A lower bound from overlapping impurity models for the anion of phthalimide in the Hubbard model

The neutral parent is C₈H₅NO₂, with the SMILES O=C1NC(=O)c2ccccc21. Its 11 heavy atoms, numbered in that order, have one π orbital each, and the 12 bonds are 1–2–3–4–5, 6–7–8–9–10–11, 2–11, 4–6 and 6–11. The Hamiltonian is H = −t Σ hᵢⱼ + Σ εᵢnᵢ + U Σ nᵢ↑nᵢ↓, where hᵢⱼ = Σσ (c†ᵢσ cⱼσ + h.c.) hops along a bond. Here t = 1 and U = 3, so energies are in units of t. The site energy εᵢ is −1 on oxygens 1 and 5, −3 on nitrogen 3, and 0 elsewhere.

We bound E₀, the lowest energy of this finite lattice model with 13 π electrons, by writing H as small impurity models plus free electrons.

Bounds are rounded outwards (lower ones down, upper ones up). Gaps and their percentages come from the printed numbers.

The Hückel levels are −3.690, −2.112, −1.775, −1.455, −1 (twice), 0.186, 0.771, 1.360, 1.487 and 2.228, so 13 free electrons leave an open shell, with one in the orbital at 0.186. The best determinant found gives −9.849 and a Lanczos vector of spin 1/2 over 152,460 determinants gives E₀ ≤ −10.945. The difference, 1.096, serves as the correlation energy.

Let P be the spin-summed density matrix of free electrons at a temperature τ, with the two-electron atom 3 raised by U/2. For τ = 0.5, the best of seven tried for single atoms, the chemical potential is 0.12 and the occupations, each rounded from its full value, are 1.99, 1.97, 1.96, 1.86, 1.81 (×2), 0.93, 0.39, 0.15, 0.10 and 0.03. In P, atom i is tied to just one other orbital, its bath fᵢ ∝ Σ Pᵢⱼcⱼ over j ≠ i. Since 3n↑n↓ = 1.5(n − 1)² + 1.5(n − 1), we take from H, for each atom, the two-orbital piece 1.5(nᵢ − 1)² − vΣσ(c†ᵢσfᵢσ + h.c.) + a(nᵢ − 1) + b(Σσ f†ᵢσfᵢσ − 1), with fᵢ normalized. What remains has no interaction, and the lowest energies of all the parts add up to a lower bound, although the fᵢ overlap. A piece's lowest energy is taken over all electron numbers. Below, fᵢ is row i of 100P, rounded and without its smallest entries, for the first of the equivalent atoms; v, a and b are tuned; and the slack is the piece's mean in the symmetry-averaged trial state less its bound.

atoms | fᵢ ∝ | v | a | b | energy ≥ | slack
1, 5 | 51c₂ − 14c₃ − 7c₁₀ − 7c₁₁ + 4c₅ − 4c₆ | 0.35 | −1.59 | −0.18 | −0.4926 | 0.074
2, 4 | 51c₁ + 47c₁₁ + 42c₃ − 11c₄ − 7c₉ − 4c₆ − 3c₇ | 0.65 | −0.53 | −0.5 | −0.7510 | 0.104
3 | 42c₂ + 42c₄ − 14c₁ − 14c₅ − 11c₆ − 11c₁₁ − 4c₇ − 4c₁₀ + 3c₈ + 3c₉ | 0.32 | −2.29 | −0.11 | −0.9170 | 0.010
6, 11 | 52c₇ + 47c₄ + 47c₁₁ − 15c₉ − 11c₃ − 7c₅ − 4c₁ − 4c₂ | 0.55 | −0.55 | −0.32 | −0.5870 | 0.129
7, 10 | 58c₈ + 52c₆ − 17c₁₀ − 7c₅ − 4c₃ − 3c₂ | 0.52 | −0.61 | −0.27 | −0.5442 | 0.080
8, 9 | 58c₇ + 56c₉ − 15c₁₁ − 7c₄ + 3c₃ | 0.55 | −0.67 | −0.37 | −0.5909 | 0.076

The 11 pieces add up to at least −6.8484. H's one-body matrix less theirs has eigenvalues e = −0.888, 0.123, 0.566, 0.726, 0.828, 0.830, 0.831, 0.834, 1.265, 1.474 and 1.990, and the remainder is Σ e(n − 1) over those orbitals, plus Σεᵢ + (U/2)(13 − 11) = −2. With 13 electrons Σ e(n − 1) is at least −3.379, so E₀ ≥ −2 − 3.379 − 6.8484 = −12.2274. The 11 pieces' slacks add up to 0.936, which is 73% of the 1.2824 between this and the upper bound.

With P unrounded, τ sets how far the baths reach. A piece can also be a bond with its baths (orthogonalized to it and each other), any one-body terms and tuned shares of U. Each bound is found and verified in about 0.4 s for atoms and 1.6 s for bonds, and gaps are shares of the correlation energy.

τ | neighbours' share of Σ Pᵢⱼ², i ≠ j | E₀ ≥ from 11 atoms | gap | E₀ ≥ from 12 bonds | gap
0.1 | 88% | −12.366 | 130% | −11.597 | 59%
0.2 | 89% | −12.314 | 125% | −11.574 | 57%
0.3 | 91% | −12.271 | 121% | −11.531 | 53%
0.5 | 94% | −12.234 | 118% | −11.462 | 47%
0.7 | 96% | −12.241 | 118% | −11.443 | 45%
1 | 98% | −12.286 | 122% | −11.465 | 47%
2 | 99.6% | −12.377 | 131% | −11.540 | 54%

At τ = 0.7, the 17 connected triples with their baths (up to six orbitals, 60 s) give E₀ ≥ −11.191, a gap of 22%. Without baths, the bounds and gaps are −15.777 (441%) for atoms, −14.144 (292%) for bonds, −12.507 (143%) for triples and −11.799 (78%) for connected sets of four. At best, −11.191 ≤ E₀ ≤ −10.945.